Lehmann's bounds on three ¹A₁ levels of BH₃⁶⁺ (right-angled pyramid, R = 1.25 bohr)

Two electrons move in the continuum around fixed nuclei: H(1), H(2) and H(3) are each a distance R from B, in three perpendicular directions, where R = 1.25. In atomic units Ĥ = h₁ + h₂ + 1/r₁₂, with h = −∇²/2 − 5/r_B − 1/r_H(1) − 1/r_H(2) − 1/r_H(3). Energies omit the nuclear repulsion, 3·5/1.25 + 3·1/1.768 ≈ 13.697. The point group is C3v, with B at (0, 0, −0.27), H(1) at (1.02, 0, 0.45), H(2) at (−0.51, 0.88, 0.45) and H(3) at (−0.51, −0.88, 0.45). In the sector ¹A₁ (totally symmetric), the levels are E₀ ≤ E₁ ≤ …, with each multiplet counted once. Enclose the lowest few together.

Energy bounds are rounded outwards (lower ones and ρ down, upper ones up), and certified gaps are rounded up. Heights above E₀ and their percentages come from the printed bounds.

The states of h below −1.47 are counted by the eigenvalues above 1 of its Birman–Schwinger kernel. Expanding that in 2024 Sturmians, with a bound on the rest, shows that eigenvalue number 31 is at most 0.956, so there are only 30: 11×a₁ + 9×e + a₂. Gaussian orbitals |i⟩ approximate those, and 3×a₁ + 2×e more allow for correlation. Bounds on their residuals prove h ≥ Σ eᵢ|i⟩⟨i| − 1.47(1 − P), where P projects on all 37. These are the main ones used below, with their radius about the centre of charge, their mean inverse distance from each kind of centre (which shows where they sit) and their e:

orbital | √⟨r²⟩ | ⟨1/r_B⟩ | ⟨1/r_H(1)⟩ | e
1a₁ | 0.435 | 5.00 | 0.80 | −14.908
2a₁ | 0.984 | 1.31 | 0.99 | −5.977
3a₁ | 1.23 | 1.35 | 0.63 | −4.930
4a₁ | 1.7 | 0.78 | 0.68 | −3.239
5a₁ | 1.9 | 0.77 | 0.63 | −3.033
6a₁ | 2.5 | 0.67 | 0.42 | −2.545
7a₁ | 2.3 | 0.53 | 0.57 | −2.094

Without repulsion a configuration has its bare energy, the sum of its e. A state with an electron outside P is only known to lie above −14.908 − 1.47 = −16.378, a ceiling on every bound from these orbitals. Bazley's projection restores part of the repulsion: by Cauchy–Schwarz, 1/r₁₂ is at least the operator that is (Q r₁₂ Q)⁻¹ on a set Q of configurations and 0 elsewhere, so that replacement lowers every level.

Alone in Q, a configuration is lifted by 1/⟨r₁₂⟩, which is less than its true ⟨1/r₁₂⟩, while the others stay at their bare energies. The lowest few are:

sector | configuration | bare | ⟨r₁₂⟩ | bare + 1/⟨r₁₂⟩ | ⟨1/r₁₂⟩
¹A₁ | (1a₁)² | −14.908 − 14.908 = −29.816 | 0.4379 | −27.53 | 3.12
¹A₁ | 1a₁ 2a₁ | −14.908 − 5.977 = −20.885 | 1.054 | −19.94 | 1.29
¹A₁ | 1a₁ 3a₁ | −14.908 − 4.930 = −19.838 | 1.046 | −18.88 | 1.32
¹A₁ | 1a₁ 4a₁ | −14.908 − 3.239 = −18.147 | 1.707 | −17.56 | 0.781
¹A₁ | 1a₁ 5a₁ | −14.908 − 3.033 = −17.941 | 1.812 | −17.39 | 0.750
¹A₁ | 1a₁ 6a₁ | −14.908 − 2.545 = −17.453 | 2.182 | −16.99 | 0.653
¹A₁ | 1a₁ 7a₁ | −14.908 − 2.094 = −17.002 | 2.238 | −16.56 | 0.530

That projection supplies a ρ ≤ Eₙ. Take the lowest n Ritz functions ψ of K correlated Gaussians, with upper bounds λ and residuals r = (Ĥ − λ)ψ. If their matrix of (Ĥ − x)(Ĥ − ρ) has k negative eigenvalues, then at least k levels lie between x and ρ, so Eₙ₋ₖ > x. That is Lehmann's bound. Even with half its kinetic energy, h is certified to stay above −30. So with T the electrons' kinetic energy and any s > 0, Ĥ + c ≥ (T + s)/2 for c = 60 + s/2. Dividing the product by Ĥ + c gives a weighted bound, in which (ρ + c)μ takes the place of ‖r‖² when x is near λ, for a certified μ ≥ 2⟨r|(T + s)⁻¹|r⟩. For comparison, "one by one" estimates the gap from applying that to single functions from the top down, each taking as its ρ the better of the result for the level above and Bazley's bound on it.

¹A₁ has 14·15/2 (a₁⊗a₁) + 11·12/2 (e⊗e) + 1·2/2 (a₂⊗a₂) = 172 configurations. With Q made from the lowest orbitals:

orbitals | size of Q | E₀ ≥ | E₁ ≥ | E₂ ≥ | E₃ ≥
1 | 1 | −27.533 | −20.885 | −19.838 | −18.147
2 | 3 | −27.490 | −19.911 | −19.838 | −18.147
4 | 4 | −27.485 | −19.904 | −19.838 | −18.147
5 | 7 | −27.451 | −19.901 | −18.845 | −18.147
8 | 13 | −27.443 | −19.876 | −18.839 | −17.941
13 | 25 | −27.427 | −19.848 | −18.836 | −17.528
18 | 44 | −27.416 | −19.845 | −18.796 | −17.522
30 | 112 | −27.403 | −19.831 | −18.782 | −17.498
33 | 134 | −27.401 | −19.829 | −18.779 | −17.497
37 | 172 | −27.128 | −19.745 | −18.689 | −17.458

Take n = 3, ρ = −17.458, s = 20 and c = 70. In brackets is each Ritz value's gap to its weighted lower bound, with both rounded outwards:

K | λ₀ | λ₁ | λ₂ | seconds
6 | −26.374 (21.592) | −19.121 (18.354) | −18.096 (13.091) | 0.8
12 | −26.793 (0.730) | −19.476 (6.977) | −18.466 (4.494) | 1.8
24 | −26.831 (0.164) | −19.653 (1.268) | −18.600 (1.722) | 4.4
48 | −26.841 (0.020) | −19.680 (0.145) | −18.624 (0.281) | 13
96 | −26.8430 (0.0023) | −19.682 (0.018) | −18.627 (0.029) | 45
192 | −26.84317 (0.00033) | −19.6830 (0.0021) | −18.6273 (0.0042) | 150

At K = 192, the certified gaps compare with the estimates from the matrix's diagonal alone:

level | ‖r‖²/(ρ − λ) | unweighted gap | μ(ρ + c)/(ρ − λ) | weighted gap | one by one
E₀ | 7.62/9.38517 ≈ 0.81 | 0.85 | 5.56×10⁻⁵·52.542/9.38517 ≈ 0.00031 | 0.00033 | 0.00039
E₁ | 5.87/2.2250 ≈ 2.6 | 3.9 | 8.16×10⁻⁵·52.542/2.2250 ≈ 0.0019 | 0.0021 | 0.0040
E₂ | 5.74/1.1693 ≈ 4.9 | 3.7 | 8.95×10⁻⁵·52.542/1.1693 ≈ 0.0040 | 0.0042 | 0.0040

level | leading configurations (uncertified) | best enclosure | height above E₀
E₀ | (1a₁)² 98% | [−26.84350, −26.84317] | —
E₁ | 1a₁ 2a₁ 96% | [−19.6851, −19.6830] | [7.15807, 7.16050] (±0.017%)
E₂ | 1a₁ 3a₁ 95% | [−18.6315, −18.6273] | [8.21167, 8.21620] (±0.028%)